Frustrating spins 1/2 and 1 on a triangulated polyhedron with 9 vertices

Sites 1, 3, 5 have spin s = 1; sites 2, 4, 6, 7, 8, 9 have spin s = 1/2. H = Σ J Sᵢ·Sⱼ over 21 bonds:
J = 2 on 1–2, 1–4, 3–7, 5–8
J = 1 on 1–3, 1–5, 6–7, 6–8, 7–9, 8–9
J = x on 2–3, 2–5, 2–9, 3–4, 3–6, 3–9, 4–5, 4–6, 5–6, 5–9, 7–8
As x rises from 0, bound the first point x* at which the ground state's total spin changes.

Bounds are rounded outwards (lower ones down, upper ones up), and the intercepts and slopes of the states' lines are rounded up. Percentages come from the printed bounds.

Write H = A + xB. For x ≤ 0, Lieb–Mattis applies to the sublattices {1,7,8} and {2…6,9}, of spins 1 + 2×1/2 = 2 and 4×1/2 + 2×1 = 4, so S = 2. Let E be the lowest energy with S = 2, and F that of the other 6 sectors. Certified diagonalization (<0.1 s) gives, at x = 0:
S | multiplets | energy ≥ | slope ⟨B⟩ ≤
0 | 43 | −8.573 | −1.407
1 | 102 | −9.183 | 1.653
2 | 105 | −9.955 | 3.989
3 | 69 | −6.997 | 4.200
4 | 30 | −3.213 | 4.491
5 | 8 | 1.255 | 4.530
The one sector left out has energy ≥ 6.999.

Split B into solvable pieces, with S(…) summing spins:
  S(2,4)·S(3,5) ≥ −1×(2 + 1) = −3
  S₆·S(3,4,5) ≥ −(1/2)×(5/2 + 1) = −1.75; likewise S₉·S(2,3,5)
  S₇·S₈ ≥ −(1/2)×(1/2 + 1) = −0.75
So B ≥ −3 − 2×1.75 − 0.75 = −7.25. By Weyl, F ≥ −9.183 − 7.25x while E's state at x = 0 gives E ≤ −9.954 + 3.989x, so x* ≥ 0.771/11.239 ≥ 0.0686.

E and F are concave, so they lie above their chords and below their states' lines ⟨A⟩ + x⟨B⟩. The spin holds while one of E's lines is under F's chords, and has changed once one of F's lines is under E's chords. A coarse scan first finds the spin changed at x = 0.5, so start there.
x = 0.5: E ≥ −8.151 with line −9.669 + 3.039x, and F ≥ −9.36 (S = 0) with line −8.494 − 1.731x.
  −9.954 + 3.989x minus F's chord is −0.771 at 0 and 1.4005 at 0.5, so x* ≥ 0.5×0.771/2.1715 ≥ 0.177.
  −8.494 − 1.731x minus E's chord is 1.461 at 0 and −1.2085 at 0.5, so x* ≤ 0.5×1.461/2.6695 ≤ 0.274.
x = 0.2: E ≥ −9.181 with line −9.928 + 3.739x, and F ≥ −9.033 (S = 1) with line −9.133 + 0.504x.
  [0, 0.2] is safe: at worst, at 0.2, −9.180 < −9.033.
  −9.928 + 3.739x minus F's chord is −0.1472 at 0.2 and 1.3015 at 0.5, so x* ≥ 0.2 + 0.3×0.1472/1.4487 ≥ 0.230.
  −9.133 + 0.504x minus E's chord is 0.1488 at 0.2 and −0.73 at 0.5, so x* ≤ 0.2 + 0.3×0.1488/0.8788 ≤ 0.251.
x = 0.26: E ≥ −8.9591 with line −9.9049 + 3.6384x, and F ≥ −9.005 (S = 1) with line −9.1109 + 0.4077x.
  −9.9049 + 3.6384x minus F's chord is −0.14422 at 0.2 and 0.046084 at 0.26, so x* ≥ 0.2 + 0.06×0.14422/0.190304 ≥ 0.2454.
  −9.1109 + 0.4077x minus E's chord is 0.15164 at 0.2 and −0.045798 at 0.26, so x* ≤ 0.2 + 0.06×0.15164/0.197438 ≤ 0.2461.

So 0.2454 ≤ x* ≤ 0.2461. The width is 0.29% of the lower end, and Weyl's bound reached 28% of that end. To first order in x, S = 0 would cross at (−8.573 + 9.955)/(3.989 + 1.407) ≈ 0.256. Classical spins start to cant near 0.250. Further diagonalization finds a ground state with S = 1 at x = 0.247; S = 0 at x = 0.5, 1, 1.5 and 2; S = 1 at x = 3, 5 and 10.